Saturation field of competing exchange on an eight-coordinated trigonal net, J = (1, −1)

Spins 1/2 sit on an infinite eight-coordinated trigonal net. Its 3D cell has three sites (A1 to A3), and A2(0,1,0) is A2 shifted by (0,1,0) cells. Each cell's twelve bonds form two symmetry classes:
class 1, J₁ = 1: A1–A2(0,1,0), A1–A2(1,−1,−1), A1–A3(1,0,0), A1–A3(−1,1,−1), A2–A3(−1,0,−1), A2–A3(0,1,1) (making sheets)
class 2, J₂ = −1: A1–A2, A1–A2(1,0,−1), A1–A3, A1–A3(0,1,−1), A2–A3(−1,0,0), A2–A3(0,1,0) (making a connected net)
H = Σ J Sᵢ·Sⱼ − h Σ Sᶻᵢ counts each bond once, with ħ = 1. Bound h*, the least h at which the fully polarized state is a ground state.

Bounds are rounded outwards (lower ones down, upper ones up). Gaps and percentages come from the printed bounds.

Let p₁, p₂ average the singlet projector Π = 1/4 − S·S by class, and n average ν = 1/2 − Sᶻ. A cell's energy exceeds the polarized state's by −6p₁ + 6p₂ + 3hn. Since 0 ≤ Πᵢⱼ ≤ νᵢ + νⱼ, and the antiferromagnetic couplings sum to 4 at A1, h* ≤ 4.

Give a magnon, or one flipped spin, the amplitudes u = 0, 1, 1 on A1, A2, A3, changing sign with each step along the third axis. A bond's Π is then (Δu)²/2, and by class Σ(Δu)² is 4 × 1² + 2 × 2² = 12 and 4 × 1² = 4. So h* ≥ (12 − 4)/(2 × 2) = 2.

Each of these optimized states lies below the polarized one for h under its entry, by interval arithmetic.
state | h* ≥
one magnon, with Bloch phases (76°, 76°, 133°) per cell | 2.249
18 unentangled spins, repeated by (2,−1,0) (1,1,0) (1,0,2), with n = 0.04 | 2.060
two 12-site clusters, repeated by (2,0,0) (1,0,2) (1,−2,0), with n = 0.02 | 1.977
two 12-site clusters joined by six 4-site gates, repeated by (2,0,0) (1,0,2) (1,−2,0), with n = 0.02 | 1.977
A search for compact bound states of two, three or four magnons found none that beats one magnon.

Spread the coefficients of −6p₁ + 6p₂ + 3hn over a cluster to make an operator W, perhaps with added terms whose weights cancel over equivalent places. If W ≥ 0, then summing its symmetry copies shows that no state lies below the polarized one, so h* ≤ h. Here are six of 50 clusters tried with tuned weights, each the best trade-off of bound and simplicity in its size range, except V, picked as a weaker contrast:
I, a class-1 bond with three of its 13 neighbours and one further site: A1, A2(0,1,0), A3(−1,1,−1), A2, A1(0,1,0), A3(0,1,0)
II, a class-1 bond with five of its 13 neighbours and one further site: A1, A2(0,1,0), A3(−1,1,−1), A2, A1(0,1,0), A3(0,1,0), A2(1,0,−1), A1(−1,1,1)
III, a square with six of its 22 neighbours: A1, A2, A1(0,−1,0), A2(1,−1,−1), A3(1,0,0), A3(−1,0,−1), A3, A3(0,0,−1), A2(0,−1,0), A2(1,0,−1)
IV, a class-2 bond with eight of its 14 neighbours and two further sites: A1, A2, A1(0,−1,0), A2(0,1,0), A3(−1,0,−1), A3(−1,1,−1), A3, A3(0,1,0), A3(−1,0,0), A3(0,1,−1), A1(−1,0,0), A2(0,0,−1)
V, a class-1 triangle with six of its 18 neighbours and three further sites: A1, A2(0,1,0), A3(−1,1,−1), A2, A1(−1,0,0), A1(0,1,0), A2(0,1,−1), A3(−1,1,0), A3(0,1,−1), A2(0,0,−1), A3(0,1,0), A1(−1,1,0)
VI, a class-2 bond with ten of its 14 neighbours and two further sites: A1, A2, A1(0,−1,0), A2(0,1,0), A3(−1,0,−1), A3(−1,1,−1), A1(−1,1,1), A2(1,−1,−1), A3, A3(0,1,0), A3(−1,0,0), A3(0,1,−1), A1(−1,0,0), A2(0,0,−1)
The table has the best h at which a search by Newton's method certified each, to 0.001, with the number of free weights in brackets.
cluster | sites | equal weights | tuned weights | added pair terms | added three-site terms | gap relative to 2.249 | seconds
I | 6 | 5.644 | 2.753 (5) | 2.749 (9) | 2.737 (11) | 22% | 1
II | 8 | 4.279 | 2.734 (8) | 2.602 (18) | 2.578 (33) | 15% | 4
III | 10 | 4.790 | 2.735 (9) | 2.486 (33) | 2.455 (106) | 9.2% | 33
IV | 12 | 4.173 | 2.643 (13) | 2.453 (55) | not run | 9.1% | 23
V | 12 | 4.465 | 2.733 (1) | 2.433 (3) | not run | 8.2% | 6
VI | 14 | 4.343 | 2.643 (16) | 2.437 (72) | not run | 8.4% | 84

At h = 2.65, number the sites of IV from 1 to 12 and share out these weights evenly:
Π, class 1, total −6: −1.72 over 1–4, 2–3; −2.04 over 1–6, 2–5; −1.64 over 3–5, 4–6; −0.6 over 7–11, 8–12
Π, class 2, total 6: 0.68 over 1–2; 0.97 over 1–7, 2–8; 1.63 over 1–10, 2–9; 0.65 over 5–12, 6–11; 1.54 over 9–11, 10–12; 0.53 over 11–12
ν, total 7.95: 2.55 over 1, 2; 2.5 over 3, 4; 2.63 over 5, 6; 0.32 over 7, 8; −0.25 over 9, 10; 0.2 over 11, 12
With 1 to 6 flipped spins, W's lowest levels are 0.0014, 0.0039, 0.037, 0.038, 0.035, 0.0084, and no other sector of flipped spins goes below the least of them. Interval Cholesky factorization proves W ≥ 0.0014 outside the polarized state, where it vanishes, so h* ≤ 2.65. The table's 2.643 comes from a separate certificate at that h, with the weights tuned to seven decimals.

The best upper bound is the table's entry for V with added pair terms, whose certificate isn't printed. So 2.249 ≤ h* ≤ 2.433. Cluster V closes 89% of the distance from 4 to 2.249. No state tried beats the single magnon's 2.249, but the bounds leave room for one.